Combining N-representability conditions on a budget: the valence electrons of SiF at 1.48 Å

SiF, with its nuclei 1.48 Å apart along z. We keep 11 electrons in 8 localized ROHF/cc-pVDZ orbitals of the doublet, and freeze the other 12. Filled in the mean field: 1 = σ(Si–F), 2 = sp(F), 3 = px(F), 4 = py(F), 5 = s(Si). Half filled: 6 = px(Si). Empty: 7 = py(Si), 8 = σ*(Si–F).

H = Σ h_pq E_pq + ½ Σ (pq|rs)(E_pq E_rs − δ_qr E_ps), where E_pq = a_p†a_q + b_p†b_q, and a and b annihilate up and down electrons. Our bounds are for this finite model, defined by these rounded integrals, with h_pq = h_qp, (pq|rs) = (qp|rs) = (rs|pq) and all others zero. Repulsion integrals under 10 were replaced by their mean field. All energies are in millihartree.
h11 = −7690, h22 = −7081, h33 = −6804, h44 = −6753, h55 = −3382, h66 = −3229, h77 = −3461, h88 = −3960, h12 = −367, h15 = −202, h18 = 966, h25 = −9, h28 = 16, h36 = 626, h47 = 785, h58 = −498
(11|11) = 1003, (11|22) = 694, (11|33) = 803, (11|44) = 795, (11|55) = 304, (11|66) = 323, (11|77) = 358, (11|88) = 498, (22|22) = 1018, (22|33) = 792, (22|44) = 782, (22|55) = 235, (22|66) = 268, (22|77) = 298, (22|88) = 387, (33|33) = 840, (33|44) = 751, (33|55) = 263, (33|66) = 297, (33|77) = 317, (33|88) = 427, (44|44) = 822, (44|55) = 264, (44|66) = 288, (44|77) = 330, (44|88) = 426, (55|55) = 429, (55|66) = 364, (55|77) = 369, (55|88) = 342, (66|66) = 354, (66|77) = 323, (66|88) = 319, (77|77) = 373, (77|88) = 335, (88|88) = 377
(12|12) = 29, (13|13) = 120, (14|14) = 119, (18|18) = 87, (23|23) = 86, (24|24) = 84, (27|27) = 10, (28|28) = 12, (34|34) = 40, (36|36) = 29, (38|38) = 20, (47|47) = 44, (48|48) = 21, (56|56) = 79, (57|57) = 78, (58|58) = 49, (67|67) = 20, (68|68) = 21, (78|78) = 25
(11|12) = −32, (11|15) = 14, (11|18) = −185, (11|36) = −88, (11|47) = −108, (11|58) = 78, (22|12) = 57, (22|18) = −133, (22|25) = 17, (22|28) = 37, (22|36) = −115, (22|47) = −140, (22|58) = 57, (33|12) = 35, (33|15) = 10, (33|18) = −150, (33|36) = −110, (33|47) = −117, (33|58) = 65, (44|12) = 34, (44|15) = 10, (44|18) = −146, (44|36) = −93, (44|47) = −132, (44|58) = 65, (55|12) = −17, (55|18) = 24, (55|28) = −23, (55|36) = 19, (55|47) = 22, (55|58) = −27, (66|12) = −11, (66|28) = −18, (66|36) = 13, (77|12) = −11, (77|28) = −18, (77|47) = 10, (77|58) = 12, (88|12) = −17, (88|18) = −35, (88|28) = −12, (88|36) = −16, (88|47) = −20, (88|58) = 22
(12|36) = −13, (12|47) = −16, (13|16) = −17, (13|23) = 59, (13|26) = −19, (13|38) = −21, (13|56) = 17, (13|68) = 23, (14|17) = −20, (14|24) = 58, (14|27) = −23, (14|48) = −19, (14|57) = 18, (14|78) = 28, (15|58) = 12, (16|23) = −12, (17|24) = −14, (17|48) = 11, (18|28) = −14, (18|36) = 38, (18|47) = 47, (23|26) = −23, (23|38) = −10, (24|27) = −27, (35|56) = 13, (36|47) = 29, (38|56) = 12, (45|57) = 15, (48|57) = 13, (56|68) = 13, (57|78) = 18

What is the best lower bound on the energy E of the lowest doublet that we can find, if the conditions that we add to P, Q and G may cost 2500 in all? The variational 2-RDM (two-electron reduced density matrix) lower bound, or bootstrap, is a semidefinite program. Its unknowns are the one- and two-body moments (expectation values), and it minimizes ⟨H⟩ under conditions that the true state meets. The moments that it finds, the minimizer, need not be those of any state. They can be taken real, and averaged over spin rotations and the changes of orbitals' signs that leave H unchanged. For an open shell, averaging over rotations makes the program smaller but the bound weaker. We start with the sum rules ⟨N⟩ = 11, ⟨E_pq N⟩ = 11⟨E_pq⟩ and ⟨S²⟩ = ¾, and with ⟨O†O⟩ ≥ 0 for every O that removes two electrons (the P condition), adds two (Q) or moves one (G).

For orbital 1, say, α1 = a1†a1, β1 = b1†b1, α1′ = 1 − α1, n1 = E11, m1 = 2 − n1, q1 = n1 − 1, S1 is its spin, and z1, s1 and d1 project on zero, single and double occupation. A configuration lists the number of electrons in each orbital. The upper bound comes from a trial state, here the lowest doublet eigenvector, at −37814.224. Its main configurations, with their weights rounded down, are 22222100 97.0%, 22220120 1.6%, 12212111 0.17%, 22220102 0.16%, 22202120 0.10%, 22112210 0.09%. Numbers are computed in floating point unless they are called proved. Proved bounds are rounded outwards. Unproved energies and gains can be off by 1 in their last digit, as we round them so that they add up. Working uses the printed numbers, an expectation value given without working uses the unrounded moments, and a 0 may be a small number rounded.

P, Q and G give −37819.503, which leaves a gap of 5.279. We show a few of the moments, rounded, in units of 10⁻⁴. We mostly pick ones that differ a lot from the trial state's, or that a test below depends on.
moment | meaning | trial state | minimizer
q6 | excess electrons in px(Si) | 25 | −1022
s6 | px(Si) singly occupied | 9975 | 8783
z5 | s(Si) empty | 185 | 240
S5·S6 | spin correlation of s(Si) and px(Si) | −7 | 65
S5·S7 | spin correlation of s(Si) and py(Si) | −5 | 0
E85 | an electron from s(Si) to σ*(Si–F) | 203 | 122
E65² | a pair from s(Si) to px(Si) | 0 | −367
Against the trial state, the minimizer changes the terms of H that move no electrons by +9.16. Among the others, it saves most on moving an electron from s(Si) to σ*(Si–F) (−3.28), then a pair from s(Si) to px(Si) (−2.90), then a pair from s(Si) to σ*(Si–F) (−1.42).

Erdahl's T1 condition is ⟨O†O + OO†⟩ ≥ 0 for any sum O of products of three annihilators. The three-body terms cancel. T2 is like T1, but for products of a creator followed by two annihilators. The negative eigenvalues of the whole T1 matrix, over spin orbitals, add up to −1223 in those units, with most weight on products of the orbitals 567 (30%), 158 (10%), 558 (7%) and 568 (6%). Those of T2 add up to −4348, led by 5†56 (7%), 7†58 (5%), 5†58 (5%) and 8†58 (5%).

To find the numbered tests, we scan thousands of simple inequalities at the minimizer, and pick a few that it breaks, favouring short ones with a large estimated gain.

(1) W = S1·S5 − S5·S6 vanishes unless s(Si) has an unpaired electron. If only orbital 1 has one too, W ≥ −¾, and if only 6 has, W ≥ −¼. If both have, W is 0 in the quartet and ±½√3 in the doublets. So, rounding down, W ≥ −⅞ s5.
⟨⅞ s5 + S1·S5 − S5·S6⟩ = ⅞(16) + (−10) − 65 = −61, which is impossible. The trial state gives 28.1.

(2) This tests the amplitude for moving an electron from s(Si) to σ*(Si–F) with the T2 operators u = b5†a5b6, v = b5†a6b8 and w = b8†a5b6, writing (u,v) for ⟨u†v + vu†⟩.
(u,u) = ⟨α5β5′β6 + α5′β5β6′⟩ = ⟨½ m5 − z5 − ⅔ S5·S6⟩ = ½(496) − 240 − ⅔(65) ≈ −35, which is already impossible
(v,v) = ⟨β5′α6β8 + β5α6′β8′⟩ = ⟨½ − ¼ m5 − ½ q6 − ¼ n8 + ¼ m5q6 + ¼ m5n8 + ¼ q6n8 + ⅓ S5·S6 − ⅓ S5·S8 − ⅓ S6·S8⟩ = 5000 − ¼(496) − ½(−1022) − ¼(175) + ¼(70) + ¼(308) + ¼(64) + ⅓(65) − ⅓(0) − ⅓(−33) ≈ 5486
(w,w) = ⟨α5β6β8′ + α5′β6′β8⟩ = ⟨½ − ¼ m5 + ½ q6 − ¼ n8 − ¼ m5q6 + ¼ m5n8 − ¼ q6n8 − ⅓ S5·S6 + ⅓ S5·S8 − ⅓ S6·S8⟩ = 5000 − ¼(496) + ½(−1022) − ¼(175) − ¼(70) + ¼(308) − ¼(64) − ⅓(65) + ⅓(0) − ⅓(−33) ≈ 4354
(u,v) = ⟨a6†b8†b6a5⟩ = ⟨⅙ E85 + ⅙ E85q6 + ⅓ E65E86⟩ = ⅙(122) + ⅙(146) + ⅓(−1023) ≈ −296
(u,w) = ⟨b8†b5α5′ − b8†b5β6⟩ = ⟨−⅙ E85 + ½ E85m5 − ⅙ E85q6 + ⅙ E65E86⟩ = −⅙(122) + ½(−4) − ⅙(146) + ⅙(−1023) ≈ −217
(v,w) = 0
For O = 19u + v + w, (O,O) = 361(−35) + 5486 + 4354 + 38(−296) + 38(−217) + 2(0) = −22289, which is impossible. The trial state gives 8217.

(3) An odd number of electrons in px(F) and px(Si) leaves a net spin. With Y = m3 − q6 and T = S3 − 2 S5 + S6, Y + 2Tz is odd, so its square is at least 1, and averaging over rotations gives 3Y² + 4T² ≥ 3.
⟨Y²⟩ = ⟨1 + m3 + 2 z3 − s6 − 2 m3q6⟩ = 10000 + 66 + 2(8) − 8783 − 2(37) = 1225
⟨T²⟩ = ⟨¾ s3 + 3 s5 + ¾ s6 − 4 S3·S5 + 2 S3·S6 − 4 S5·S6⟩ = ¾(49) + 3(16) + ¾(8783) − 4(−4) + 2(−21) − 4(65) = 6386
⟨3Y² + 4T² − 3⟩ = 3(1225) + 4(6386) − 30000 = −781, which is impossible. The trial state gives 470.

(4) While s(Si) holds one electron, the other orbitals have spin 0 or 1, to make ½ in all. Then S5·S = ½(S² + S5² − (S − S5)²) is ¾ or −¼. So S5·S ≤ ¾ s5.
⟨S5·S⟩ = ⟨¾ s5 + S1·S5 + S2·S5 + S3·S5 + S4·S5 + S5·S6 + S5·S7 + S5·S8⟩ = ¾(16) + (−10) + (−2) + (−4) + (−4) + 65 + 0 + 0 = 57
⟨¾ s5 − S5·S⟩ = ¾(16) − 57 = −45, which is impossible. The trial state gives 18.8.

Braces limit O to some orbitals. Three sets in braces give the orbitals for each of O's three factors. Doublet or quartet limits O to that spin. We can ask that a few orbitals have a positive reduced density matrix, with only the electron numbers and spins that the other orbitals can complete. Its higher moments are new unknowns, shared with any other condition on those orbitals.
A condition's cost is its number of Lagrange multipliers: one for an equation or inequality, and r(r + 1)/2 for each spin block with r rows, which makes 6304 for P, Q and G. Its least eigenvalue is that of its matrix at the current minimizer, in the moments' units, with a row for each distinct product of operators. Its gain is the rise in the bound when we add it and solve again. A density matrix has a row for each allowed state. Higher moments are chosen to make the least eigenvalue as large as possible, even where kept conditions share them.
These are the candidates, each tried on its own. Some come from the tests. The others are of types drawn at random, with any orbitals picked from many choices for a large estimated gain, at this minimizer or at the one with another candidate added.
condition | cost | least eigenvalue | gain
(a) density matrix of {3,5,6} | 104 | −7.7 | 0.294
(b) T2 on {5,8}†{3,6}{5,8} | 172 | −151 | 1.445
(c) (2) for every choice of orbitals | 336 | – | 0.735
(d) T1 on {5,7}{7,8}{1,2,4,5,6,8} | 757 | −104 | 1.088
(e) T2 on {5,7,8}†{7,8}{1,5,7,8} | 786 | −46 | 0.449
(f) density matrix of {3,5,6,8} | 847 | −4.2 | 2.154
(g) quartet T2 on {1,3,5,6,8} | 1275 | −27 | 0.734
(h) T1 on {5,8}{5,6,7}{1,3,4,6,7,8} | 1516 | −149 | 1.945

Do the gains add? We try some pairs.
conditions | cost | sum of their gains | gain together
(a) and (c) | 440 | 1.029 | 0.880
(a) and (e) | 890 | 0.743 | 0.807
(a) and (f) | 951 | 2.448 | 2.154
(a) and (g) | 1379 | 1.028 | 1.342
(b) and (c) | 508 | 2.180 | 1.445
(b) and (e) | 958 | 1.894 | 1.779
(b) and (f) | 1019 | 3.599 | 2.154
(c) and (h) | 1852 | 2.680 | 1.955
(d) and (e) | 1543 | 1.537 | 1.235
(d) and (h) | 2273 | 3.033 | 1.954
(e) and (f) | 1633 | 2.603 | 2.352
(f) and (g) | 2122 | 2.888 | 2.369
Of these pairs, (b) and (f) overlap most, by 1.445. (a) and (g) help each other most, by 0.314.

These are all the combinations that fit the budget and leave no room for another candidate.
conditions | cost | sum of their gains | gain together
(a), (b), (c), (d) and (e) | 2155 | 4.011 | 1.999
(a), (b), (c), (d) and (f) | 2216 | 5.716 | 2.333
(a), (b), (c), (e) and (f) | 2245 | 5.077 | 2.352
(a), (b), (c) and (g) | 1887 | 3.208 | 1.831
(a), (b), (c) and (h) | 2128 | 4.419 | 2.415
(a), (b), (d) and (g) | 2308 | 3.561 | 2.156
(a), (b), (e) and (g) | 2337 | 2.922 | 2.136
(a), (b), (f) and (g) | 2398 | 4.627 | 2.369
(a), (c), (d) and (g) | 2472 | 2.851 | 1.771
(a), (d), (e) and (f) | 2494 | 3.985 | 2.465
(a), (d) and (h) | 2377 | 3.327 | 1.958
(a), (e) and (h) | 2406 | 2.688 | 1.960
(a), (f) and (h) | 2467 | 4.393 | 2.723
(b), (d) and (h) | 2445 | 4.478 | 2.427
(b), (e) and (h) | 2474 | 3.839 | 2.436
(c), (e) and (g) | 2397 | 1.918 | 1.677
(c), (f) and (g) | 2458 | 3.623 | 2.369
We keep (a), (f) and (h). Adding up the separate gains would have chosen (a), (b), (c), (d) and (f), and lost 0.390.

The gap is now 2.556. What is still wrong with the minimizer?
moment | meaning | trial state | minimizer
q6 | excess electrons in px(Si) | 25 | −355
s6 | px(Si) singly occupied | 9975 | 9541
z5 | s(Si) empty | 185 | 201
E51 | an electron from σ(Si–F) to s(Si) | 65 | 81
E65² | a pair from s(Si) to px(Si) | 0 | −134
Against the trial state, the minimizer changes the terms of H that move no electrons by +5.58. Among the others, it saves most on moving a pair from s(Si) to px(Si) (−1.06), then an electron from s(Si) to σ*(Si–F) (−1.00), then a pair from σ(Si–F) to σ*(Si–F) (−0.92).

The negative eigenvalues of T1 add up to −165, led by 477 (15%), 577 (12%), 558 (8%) and 578 (8%). Those of T2 add up to −1394, led by 5†58 (5%), 7†58 (5%), 8†58 (4%) and 5†48 (4%).

(5) This tests the amplitude for moving an electron from σ(Si–F) to s(Si) with the T2 operators u = b1†a1a5, v = b5†a1a5 and w = b8†a1a8.
(u,u) = ⟨α1β1′α5 + α1′β1α5′⟩ = ⟨½ m1 − z1 + ⅔ S1·S5⟩ = ½(72) − 13 + ⅔(−12) = 15
(v,v) = ⟨α1α5β5′ + α1′α5′β5⟩ = ⟨½ m5 − z5 + ⅔ S1·S5⟩ = ½(430) − 201 + ⅔(−12) = 6
(w,w) = ⟨α1α8β8′ + α1′α8′β8⟩ = ⟨½ n8 − d8 + ⅔ S1·S8⟩ = ½(129) − 48 + ⅔(−16) ≈ 5.8
(u,v) = ⟨−b5†b1 + b5†b1α1′ + b5†b1α5′⟩ = ⟨−½ E51 + ½ m5E51 + ½ E51m1⟩ = −½(81) + ½(60) + ½(2) = −9.5
(u,w) = ⟨−a5†b8†b1a8⟩ = ⟨−⅙ E51n8 − ⅓ E81E58⟩ = −⅙(26) − ⅓(−36) ≈ 7.7
(v,w) = ⟨−a5†b8†b5a8⟩ = ⟨⅔ S5·S8⟩ = ⅔(0) = 0
For O = u + v − w, (O,O) = 15 + 6 + 5.8 + 2(−9.5) − 2(7.7) − 2(0) = −7.6, which is impossible. The trial state gives 17.9.

T2′ extends T2 by letting each of its two squares add its own single annihilators, on any of the same orbitals, to O.
Leaving out each addition in turn would lose 0.000, 0.772 and 0.569. So the density matrix of {3,5,6} could now be dropped. For comparison, P, Q and G would leave 2.578 with all of T1 at a cost of 15792, or 0.216 with all of T2′ at a cost of 164856.

For the member of the multiplet with Sz = S, which S₊ annihilates, instead of the average over rotations, P, Q and G alone would cost 18200 and leave an energy gap of 2.304.

For the conditions that we kept, the Lagrange multipliers write H as a constant plus terms with nonnegative expectation values (a sum-of-squares certificate, too long to print). Rounding them and the trial state, checking in exact arithmetic and rounding the result outwards proves −37816.780 ≤ E ≤ −37814.223.
Evaluating the certificate in the trial state shows where the remaining gap is, rounded so as to add up: 0.056 in P, 0.715 in Q, 0.823 in G, 0.422 in the density matrix of {3,5,6,8} and 0.540 in T1 on {5,8}{5,6,7}{1,3,4,6,7,8}. The other condition has under 0.001.